Bottom of the lowest band, from local energies, in a body-centred cubic lattice with space group Im3̄m

A particle in the infinite continuum has H = −∇² + V, where

V = −6 C₁
C₁ = cos 3x cos y + cos 3x cos z + cyclic

Lengths are in units of a/2π and energies of (2πħ/a)²/2m, for a cube of side a. Reciprocal vectors G = (h, j, l) have integer entries with h + j + l even, and |G|² = h² + j² + l². Bound the least energy E₀, which is measured from V's mean. “+ cyclic” adds the two images, under x → y → z → x, of all the terms before it in its sum.

Bounds are rounded outwards (lower ones down, upper ones up). Percentages come from the printed numbers.

Term by term, V ≥ v = −(6×6) = −36. To improve on E₀ ≥ −36, write H = (∇ + ∇S)†·(∇ + ∇S) + ε, with S real and periodic. Here ε = V + ∇²S − |∇S|² is the local energy of exp(−S). The first term is nonnegative and annihilates exp(−S), so min ε ≤ E₀ ≤ max ε (Barta).

Build S from C₁. Each symmetrized wave C below has −∇²C = tC, so its coefficient in ∇Cᵢ·∇Cⱼ is that in CᵢCⱼ times (tᵢ + tⱼ − t)/2.

wave | t | size at most
C₁ | 10 | 6
C₂ = cos(x + y) + cos(x − y) + cyclic | 2 | 6
C₃ = cos 2x + cos 2y + cos 2z | 4 | 3
C₄ = cos(2x + 2y) + cos(2x − 2y) + cyclic | 8 | 6
C₅ = cos 3x cos 2y cos z + cos 3x cos y cos 2z + cyclic | 14 | 6
C₆ = cos(3x + 3y) + cos(3x − 3y) + cyclic | 18 | 6
C₇ = cos 4x cos 2y + cos 4x cos 2z + cyclic | 20 | 6
C₈ = cos 3x cos 3y cos 2z + cyclic | 22 | 3
C₉ = cos 4x cos 3y cos z + cos 4x cos y cos 3z + cyclic | 26 | 6
C₁₀ = cos(4x + 4y) + cos(4x − 4y) + cyclic | 32 | 6
C₁₁ = cos 6x + cos 6y + cos 6z | 36 | 3
C₁₂ = cos 6x cos y cos z + cyclic | 38 | 3
C₁₃ = cos 6x cos 2y + cos 6x cos 2z + cyclic | 40 | 6

C₁² = 3/2 + (1/2) C₂ + (1/2) C₃ + (1/4) C₄ + C₅ + (1/2) C₆ + (1/2) C₇ + C₈ + C₉ + (1/4) C₁₀ + (1/2) C₁₁ + C₁₂ + (1/4) C₁₃, so |∇C₁|² = 15 + (9/2) C₂ + 4 C₃ + (3/2) C₄ + 3 C₅ + (1/2) C₆ − C₈ − 3 C₉ − (3/2) C₁₀ − 4 C₁₁ − 9 C₁₂ − (5/2) C₁₃

For S = s₁C₁, ε has mean −15 s₁², and its terms include C₁ times −6 − 10 s₁.

The coefficient −0.6 would make ∇²S cancel V. Tuned for a term-by-term estimate, S = −0.18 C₁ gives
ε = −0.486 − 4.2 C₁ − 0.1458 C₂ − 0.1296 C₃ − 0.0486 C₄ − 0.0972 C₅ − 0.0162 C₆ + 0.0324 C₈ + 0.0972 C₉ + 0.0486 C₁₀ + 0.1296 C₁₁ + 0.2916 C₁₂ + 0.081 C₁₃.
The waves add up to at most 30.16 in size, so E₀ ≥ −30.7.

Tuned for the true minimum, S = −0.34 C₁ gives
ε = −1.734 − 2.6 C₁ − 0.5202 C₂ − 0.4624 C₃ − 0.1734 C₄ − 0.3468 C₅ − 0.0578 C₆ + 0.1156 C₈ + 0.3468 C₉ + 0.1734 C₁₀ + 0.4624 C₁₁ + 1.0404 C₁₂ + 0.289 C₁₃.
Subdivision proves −17.6 ≤ ε ≤ 9 everywhere.

Since min ε is concave in S, it can be maximized numerically, and then proved by subdivision. The listed waves join S in order of their terms' sizes in the last ε above. The shortfall is measured from the upper end of −14.820 ≤ E₀ ≤ −14.819, which Ritz's method and a Schur complement give in 774 fully symmetric functions (the ground state is positive, so it has that symmetry).

waves in S | rounded coefficient of C₁ | E₀ ≥ | relative shortfall | time
C₁ | −0.34 | −17.6 | 19% | 0.1 s
+ C₂, C₁₂ | −0.28 | −15.78 | 6.5% | 3.2 s
+ C₅, C₉, C₁₃ | −0.21 | −15.30 | 3.2% | 1.1 s

Second-order perturbation theory gives −6²×(3/2)/10 ≈ −5.400, which is provably too high, by about 64% of |E₀|.

Scale V by λ, and compare the first row's bound and relative shortfall with those of the Schur complement on the 6 functions of least t, which lowers λV among the rest to a floor proved afresh for each λ. Barta's bounds use the unrounded coefficients.

λ | E₀ at most | floor of λV | rounded coefficient in S | Barta | Schur
0.25 | −0.410 | −9 | −0.14 | −1.931 (371%) | −0.490 (20%)
1 | −14.819 | −36 | −0.34 | −17.6 (19%) | −27.0 (82%)
4 | −99.4 | −144 | −0.73 | −102.5 (3.1%) | −148.8 (50%)
16 | −484.9 | −576 | −1.5 | −488.0 (0.64%) | −643 (33%)

Barta's bound is the higher only at λ = 1, 4 and 16.